Electrons at fillings 2/11, 3/10 and 1/2 of a Landau level that is 75% n = 1 and 25% n = 0, near a weaker dielectric

Spin-polarized electrons on the infinite plane are confined to a Landau level that is 75% n = 1 and 25% n = 0, with ν particles per flux quantum. Lengths are in magnetic lengths ℓ, and energies in e²/ℓ. A half-space with 0.25 times the host's permittivity begins at distance 0.8, which gives each unit charge an image 0.6. The pair potential is v(r) = 1/r + 0.6/√(r² + 2.56), with transform v̂(k) = 2π(1 + 0.6 exp(−1.6k))/k. The level's form factor is F = 1 − (3/8)x, with x = k². We bound ε, the least interaction energy per particle less the uniform mean field, in this projected model.

Bounds are rounded outwards: lower ones and their terms down, and upper ones (the trial states' energies) up. Gaps and percentages come from the printed numbers.

The guiding centres Rⱼ have a structure factor s = ⟨|Σⱼ exp(ik·Rⱼ)|²⟩/N ≥ 0, averaged over angles and without the mean density's peak. Write x = k² and [f] = ∫s f exp(−x/2) dx. A particle has on average aₘ = 2ν − 2(−1)ᵐ + [Lₘ] ≥ 0 partners of relative angular momentum m, with Laguerre's Lₘ(x). The statistics make aₘ = 0 for even m. With U = (1 − (3/8)x)² v̂/(4π), ε = ε₀ + [U]/2, where ε₀ = −½∫U exp(−x/2) dx = −0.54248, rounded down. Since s ≥ 0, any W ≤ U has [W] ≤ [U]. A certificate is a W whose moment the constraints bound from below. Interval arithmetic proves each inequality for all x > 0.

Those are the pair constraints. For three-fermion operators O, ⟨O†O + OO†⟩ ≥ 0 gives matrix conditions on the same unknowns. T2 is for a pair with odd m and a hole with angular momentum j about it, up to some m + j. Its diagonal is aₘ/4 + [ψ] ≥ 1, where ψ = 2(i!/(i + l)!) xˡ Lᵢ⁽ˡ⁾(x)² exp(−x/2), i = min(m, j) and l = |m − j|. T1 is for three particles, up to some total angular momentum, and starts with 3a₁ + a₃ ≥ 16 − 16/(3ν).

ν = 2/11.
W = 0.3017L₀ + 0.158L₁ + 0.1222L₂ + 0.0402L₃ + 0.0141L₄ + 0.0043L₅ = 0.6405 − 0.6009x + 0.3704x²/2 − 0.1396x³/6 + 0.0356x⁴/24 − 0.0043x⁵/120 ≤ U

x | 0.5 | 1 | 1.4 | 2 | 4 | 5.4 | 7 | 10
U | 0.5572 | 0.2190 | 0.1040 | 0.0235 | 0.0640 | 0.2294 | 0.5034 | 1.200
W | 0.3835 | 0.2030 | 0.1039 | 0.0160 | 0.0541 | 0.2292 | 0.4878 | 1.135

So [W] = 0.471 − 1.281ν + 0.158a₁ + 0.0402a₃ + 0.0043a₅, and ε ≥ −0.54248 + 0.11904 = −0.42344.

ν = 3/10. Use T2 for m = 1 and j = 2, with ψ = x(2 − x)² exp(−x/2). The optimum with pair constraints alone violates it, with a₁/4 + [ψ] = 0.909.
W = 0.1592L₀ + 0.075475L₁ + 0.0591L₂ + 0.005L₃ + 0.0255ψ = 0.298775 − 0.208675x + 0.0741x²/2 − 0.005x³/6 + 0.0255ψ ≤ U

x | 0.5 | 1 | 2.2 | 4 | 6.4 | 12.4
U | 0.5572 | 0.2190 | 0.0109 | 0.0640 | 0.3914 | 1.896
W | 0.2259 | 0.1418 | 0.0109 | 0.0588 | 0.3912 | 1.889

So [W] = 0.30115 − 0.59755ν + 0.0691a₁ + 0.005a₃ + 0.0255(a₁/4 + [ψ] − 1), and ε ≥ −0.54248 + 0.06094 = −0.48154.

ν = 1/2. Use T2 for m = 1 and j = 3, with ψ = (1/3)x²(3 − x)² exp(−x/2). The optimum with pair constraints alone violates it, with a₁/4 + [ψ] = 0.802.
W = 0.0834L₀ + 0.03285L₁ + 0.0468L₂ + 0.01L₃ − 0.0001L₄ + 0.0114ψ = 0.17295 − 0.15605x + 0.0762x²/2 − 0.0096x³/6 − 0.0001x⁴/24 + 0.0114ψ ≤ U

x | 0.5 | 1 | 2 | 3.2 | 5 | 7 | 10 | 15
U | 0.5572 | 0.2190 | 0.0235 | 0.0116 | 0.1741 | 0.5034 | 1.200 | 2.765
W | 0.1089 | 0.0626 | 0.0060 | 0.0112 | 0.1738 | 0.4787 | 0.9062 | 0.8619

So [W] ≥ 0.06628 + 0.0114(a₁/4 + [ψ] − 1) + 0.01(3a₁ + a₃ − 16/3), and ε ≥ −0.54248 + 0.03314 = −0.50934.

Upper bounds come from Hartree–Fock states. Uniform occupation gives νε₀, and each density wave adds its direct energy less its exchange.

State | ν = 2/11 | ν = 3/10 | ν = 1/2
uniform occupation | −0.0986 | −0.1627 | −0.2712
stripes | −0.3420 (period 5.4) | −0.3969 (period 4.7) | −0.4473 (period 4.5)
triangular Wigner crystal | −0.3979 | −0.4370 | −0.4573
triangular crystal of 2-particle bubbles | −0.2898 | −0.3909 | −0.4552
triangular crystal of 3-particle bubbles | – | −0.3266 | −0.4400

Optimized lower bounds follow, first from the pair constraints up to a given m, and last with one group of them left out.

Constraints | ν = 2/11 | ν = 3/10 | ν = 1/2 | Time
s ≥ 0 alone | −0.5425 | −0.5425 | −0.5425 | –
m ≤ 1 | −0.5406 | −0.5425 | −0.5425 | 0.05 s
m ≤ 3 | −0.4387 | −0.4850 | −0.5167 | 0.06 s
m ≤ 5 | −0.4234 | −0.4840 | −0.5117 | 0.07 s
m ≤ 7 | −0.4199 | −0.4831 | −0.5115 | 0.07 s
m ≤ 11 | −0.4195 | −0.4828 | −0.5112 | 0.09 s
m ≤ 15 | −0.4193 | −0.4825 | −0.5111 | 0.1 s
m ≤ 19 | −0.4192 | −0.4825 | −0.5111 | 0.1 s
pairs and T1 to 15 | −0.4192 | −0.4825 | −0.4996 | 0.2 s
pairs and T2 to 4 | −0.4192 | −0.4808 | −0.5099 | 0.2 s
pairs and T2 to 10 | −0.4190 | −0.4722 | −0.4978 | 0.4 s
pairs and T1 to 15 and T2 to 16 | −0.4183 | −0.4686 | −0.4956 | 1.7 s
m ≤ 19 without the statistics' zeros | −0.4193 | −0.4831 | −0.5147 | –
m ≤ 19 without aₘ ≥ 0 | −0.4918 | −0.4991 | −0.5115 | –

With gaps relative to the best trial state's gain over uniform occupation:
At ν = 2/11, −0.4183 ≤ ε ≤ −0.3979 (6.8%); T1 and T2 close 4.2% of the gap that pairs leave.
At ν = 3/10, −0.4686 ≤ ε ≤ −0.4370 (12%); T1 and T2 close 31% of the gap that pairs leave.
At ν = 1/2, −0.4956 ≤ ε ≤ −0.4573 (21%); T1 and T2 close 29% of the gap that pairs leave.

The first amplitudes at the relaxations' optima are uncertified, and 0 means under 0.0005.

m | 1 | 3 | 5 | 7
pseudopotential Vₘ | 0.662 | 0.455 | 0.353 | 0.300
ν = 2/11: aₘ with pair constraints | 0 | 0 | 0 | 0
with T1 and T2 | 0 | 0 | 0 | 0.58
in the best trial state | 0.01 | 0.09 | 0.46 | 1.09
ν = 3/10: aₘ with pair constraints | 0 | 0 | 3.73 | 2.56
with T1 and T2 | 0 | 0.81 | 2.49 | 1.29
in the best trial state | 0.17 | 1.05 | 1.92 | 1.68
ν = 1/2: aₘ with pair constraints | 0.33 | 3.74 | 3.13 | 0
with T1 and T2 | 0.73 | 3.14 | 2.02 | 1.28
in the best trial state | 1.18 | 2.57 | 1.99 | 1.50